Particular solutions in a convex quadrilateral

The vertices are A(1, 0), B(6, 2), C(3, 5) and D(0, 1), anticlockwise. Enclose the lowest eigenvalues of the continuum −∇² with hard walls.

Bounds are rounded outwards (lower ones down, upper ones up), and the relative error ε is rounded up.

In polar coordinates about a corner, with θ = 0 on the next side and continuous across the polygon, write [ν] = J_ν(1.28r) sin νθ. If ν is a multiple of 180°/angle, this vanishes on both adjacent sides. The sum u of the terms below solves −∇²u = 1.28²u exactly, and is fitted to be small on the walls. Every fit starts from an accurate finite-element estimate of the level.

corner | angle | terms | r, θ at (3, 2.5) | value there
A | 113.20° | −0.14[1.590] − 0.42[3.180] − 0.12[4.770] + 0.28[6.361] | 3.202, 29.5° | −0.209
B | 66.80° | 0.31[2.695] − 0.15[5.389] | 3.041, 35.5° | 0.141
C | 81.87° | 0.75[2.199] + 0.41[4.397] | 2.500, 36.9° | 0.364
D | 98.13° | 0.53[1.834] − 1.76[3.669] − 0.58[5.503] | 3.354, 71.6° | 0.705

side | u at its midpoint, corner by corner | proved bound on its size along the side
AB | 0.022 − 0.025 = −0.003 | 0.022
BC | −0.0112 + 0.0252 = 0.0140 | 0.016
CD | 0.0026 + 0.0059 = 0.0085 | 0.011
DA | 0.004 + 0.012 = 0.016 | 0.022

On the disc of radius 1.5 about (3, 2.5), the angular mean of u is 1.001 J₀(1.28r), whose square integrates to 1.001²π×1.5²(J₀² + J₁²), with J₀ = 0.270 and J₁ = 0.581 at the rim. So ‖u‖ ≥ 1.70. Then ε = (wall maximum)√area/‖u‖ ≤ 0.022√14/1.70 ≤ 0.049, and Moler–Payne puts a level between 1.28²/(1 ± ε), in [1.56, 1.73]. It is λ₁, since finite elements prove λ₂ ≥ 3.15. Longer sums, with the wavenumber refitted, give:

terms | relative error ε | lower | upper | time
16 | 0.0098 | 1.633 | 1.666 | 0.2 s
24 | 0.00080 | 1.6481 | 1.6508 | 0.2 s
32 | 0.00016 | 1.64916 | 1.64970 | 0.3 s
40 | 1.6×10⁻⁵ | 1.649405 | 1.649459 | 0.3 s
48 | 3.8×10⁻⁷ | 1.6494312 | 1.6494326 | 0.4 s

With one corner left out and all 32 terms placed at the others, ε is 0.0018 without A (ν = 1.590), 0.00056 without B (ν = 2.695), 0.00054 without C (ν = 2.199) and 0.00054 without D (ν = 1.834).

Higher levels are enclosed in the same way, and numbered by finite-element bounds on their neighbours.

level | the one before ≤ | the next ≥ | ε, 48 terms | enclosure
2 | 1.65 | 4.49 | 9.1×10⁻⁷ | 3.1756453 to 3.1756511
3 | 3.18 | 5.20 | 5.9×10⁻⁷ | 4.5464766 to 4.5464821
4 | 4.55 | 6.97 | 2.3×10⁻⁶ | 5.267616 to 5.267641